Bounds on He₄⁶⁺ (line, R = 0.8 bohr) carried over from other molecules

Two electrons move in the continuum around fixed nuclei: He(1), He(2), He(3) and He(4) lie on a line in that order, with spacing R, where R = 0.8. In atomic units Ĥ = h₁ + h₂ + 1/r₁₂, with h = −∇²/2 − 2/r_He(1) − 2/r_He(2) − 2/r_He(3) − 2/r_He(4). Energies omit the nuclear repulsion, 3·4/0.8 + 2·4/1.6 + 4/2.4 ≈ 21.667. The point group is D∞h, of whose rotations about the z axis only multiples of 45° are used to sort the states. How well do certified results for other charges and sizes bound the energy E of its lowest singlet and triplet, with no new integral?

Bounds are rounded outwards (lower ones down, upper ones up), with L/κ and its weighted sum rounded down and the cost of missing charge up. Percentages come from the printed numbers.

Let another molecule have the certified lower bound L, and fit on some of these centres when enlarged κ times. Scaling gives κT − ΣZ/r + 1/r₁₂ ≥ L/κ with its charges Z, where T is the kinetic energy. Averaging over equivalent placings shares those charges out. From a library of solved molecules of comparable charge and size, a linear program picks some, with weights w that use no more repulsion than Ĥ has (Σw ≤ 1), and leave a share t = 1 − Σwκ ≥ 0 of T. If charges totalling z are missing once w is rounded down, they and tT are bounded like a hydrogenic atom, which costs z²/t for singlets and 5z²/(8t) for triplets. Then E is at least Σ wL/κ less that cost. Each row names a molecule, its charges and the centres that it is put on, and κ is the first two centres' distance here over that in the molecule (rounded up if irrational).

singlets of diatomics | L | κ | Z at He(1) | Z at He(2) | L/κ | w
Li₂⁴⁺ (3, 3) on He(1), He(3) | −11.539 | 1.6/2 = 0.8 | 1.5 | 1.5 | −14.424 | 7/12
B₂⁸⁺ (5, 5) on He(1), He(3) | −32.327 | 1.6/1.25 = 1.28 | 2.5 | 2.5 | −25.256 | 0.25
C₂¹⁰⁺ (6, 6) on He(1), He(3) | −44.857 | 1.6/1.25 = 1.28 | 3 | 3 | −35.045 | 1/6
weighted sum |  | 1 | 2 | 2 | −20.5689 | 1

No charge is missing, so E ≥ −20.5689.

singlets of up to three centres | L | κ | Z at He(1) | Z at He(2) | L/κ | w
He₂H³⁺ (1, 2, 2) on He(1), He(2), He(4) | −6.339 | 0.8/1.25 = 0.64 | 1.5 | 1 | −9.905 | 0.3125
Li₂He⁶⁺ (2, 3, 3) on He(1), He(2), He(4) | −14.513 | 0.8/1 = 0.8 | 2.5 | 1.5 | −18.142 | 0.34375
Li₂He⁶⁺ (3, 2, 3) on He(1), He(2), He(3) | −16.278 | 0.8/1 = 0.8 | 1.5 | 2.5 | −20.348 | 0.03125
Be₂Li⁹⁺ (4, 3, 4) on He(1), He(2), He(3) | −39.295 | 0.8/0.5 = 1.6 | 2 | 3.5 | −24.560 | 0.3125
weighted sum |  | 1 | 2 | 2 | −17.6425 | 1

No charge is missing, so E ≥ −17.6425.

singlets of up to four centres | L | κ | Z at He(1) | Z at He(2) | L/κ | w
He₃H⁵⁺ (2, 2, 1, 2) on He(1), He(2), He(3), He(4) | −12.688 | 0.8/0.8 = 1 | 2 | 1.5 | −12.688 | 0.4
He₃H⁵⁺ (2, 2, 2, 1) on He(1), He(2), He(3), He(4) | −13.958 | 0.8/0.8 = 1 | 1.5 | 2 | −13.958 | 0.4
Li₄¹⁰⁺ (3, 3, 3, 3) on He(1), He(2), He(3), He(4) | −27.660 | 0.8/0.8 = 1 | 3 | 3 | −27.660 | 0.2
weighted sum |  | 1 | 2 | 2 | −16.1904 | 1

No charge is missing, so E ≥ −16.1904. From above, the library's best singlet trial function for this shape, that of He₂H₂⁴⁺ (1, 2, 2, 1) on He(1), He(2), He(3), He(4), with κ = 1, has T ≤ 5.154, 1/r₁₂ ≤ 1.262 and Σ1/r ≥ 1.813 at He(1)/He(4) and 3.670 at He(2)/He(3), so E ≤ 5.154 + (1.262 − 4·1.813 − 4·3.670) ≤ −15.516.

triplets of diatomics | L | κ | Z at He(1) | Z at He(2) | L/κ | w
Li₂⁴⁺ (3, 3) on He(1), He(3) | −11.508 | 1.6/2 = 0.8 | 1.5 | 1.5 | −14.385 | 0.488
Be₂⁶⁺ (4, 4) on He(1), He(4) | −18.805 | 2.4/2.5 = 0.96 | 4 | 0 | −19.589 | 0.056
BBe⁷⁺ (5, 4) on He(2), He(4) | −25.865 | 1.6/1.5 = 16/15 | 2 | 2.5 | −24.249 | 0.323
NC¹¹⁺ (7, 6) on He(2), He(4) | −54.574 | 1.6/1 = 1.6 | 3 | 3.5 | −34.109 | 0.13
weighted sum |  | 9344/9375 | 1.992 | 1.9945 | −20.3835 | 0.997

With z = 2·0.008 + 2·0.0055 and t = 31/9375, E ≥ −20.3835 − 0.1378 = −20.5213.

triplets of up to three centres | L | κ | Z at He(1) | Z at He(2) | L/κ | w
He₃⁴⁺ (2, 2, 2) on He(1), He(2), He(4) | −7.676 | 0.8/1.25 = 0.64 | 2 | 1 | −11.994 | 0.494
Li₃⁷⁺ (3, 3, 3) on He(1), He(2), He(4) | −17.913 | 0.8/0.8 = 1 | 3 | 1.5 | −17.913 | 0.186
Li₂He⁶⁺ (3, 3, 2) on He(2), He(3), He(4) | −20.683 | 0.8/0.6 = 4/3 | 1 | 3 | −15.513 | 0.052
Be₂Li⁹⁺ (4, 4, 3) on He(2), He(3), He(4) | −37.064 | 0.8/0.5 = 1.6 | 1.5 | 4 | −23.165 | 0.267
weighted sum |  | 37451/37500 | 1.9985 | 1.997 | −16.2486 | 0.999

With z = 2·0.0015 + 2·0.003 and t = 49/37500, E ≥ −16.2486 − 0.0388 = −16.2874.

triplets of up to four centres | L | κ | Z at He(1) | Z at He(2) | L/κ | w
He₃H⁵⁺ (2, 2, 1, 2) on He(1), He(2), He(3), He(4) | −11.852 | 0.8/0.8 = 1 | 2 | 1.5 | −11.852 | 0.4
He₃H⁵⁺ (2, 2, 2, 1) on He(1), He(2), He(3), He(4) | −12.717 | 0.8/0.8 = 1 | 1.5 | 2 | −12.717 | 0.4
Li₄¹⁰⁺ (3, 3, 3, 3) on He(1), He(2), He(3), He(4) | −26.486 | 0.8/0.8 = 1 | 3 | 3 | −26.486 | 0.2
weighted sum |  | 1 | 2 | 2 | −15.1248 | 1

No charge is missing, so E ≥ −15.1248. From above, the library's best triplet trial function for this shape, that of He₃H⁵⁺ (2, 2, 2, 1) on He(1), He(2), He(3), He(4), with κ = 1, has T ≤ 6.328, 1/r₁₂ ≤ 0.786 and Σ1/r ≥ 2.699 at He(1), 3.218 at He(2), 3.138 at He(3) and 1.715 at He(4), so E ≤ 6.328 + (0.786 − 2·2.699 − 2·3.218 − 2·3.138 − 2·1.715) ≤ −14.426.

Solving this system directly shows the losses. In brackets is each bound's distance from the direct upper bound, relative to the ionization energy (the ion's ground energy, from a separate trial function, less this level's upper bound: −8.482 + 15.677 = 7.195 for ¹Σg⁺, −8.482 + 14.678 = 6.196 for ³Σu⁺):

spin | direct enclosure | direct, without electron repulsion | carried lower bounds | carried upper bound
singlet | [−15.6771764, −15.6771605] | −16.968 (18%) | −20.5689 (68%), −17.6425 (27%), −16.1904 (7.1%) | −15.516 (2.2%)
triplet | [−14.6788083, −14.6787916] | −15.455 (13%) | −20.5213 (94%), −16.2874 (26%), −15.1248 (7.2%) | −14.426 (4.1%)

The carried bounds alone put the triplet at least 0.3912 above the singlet.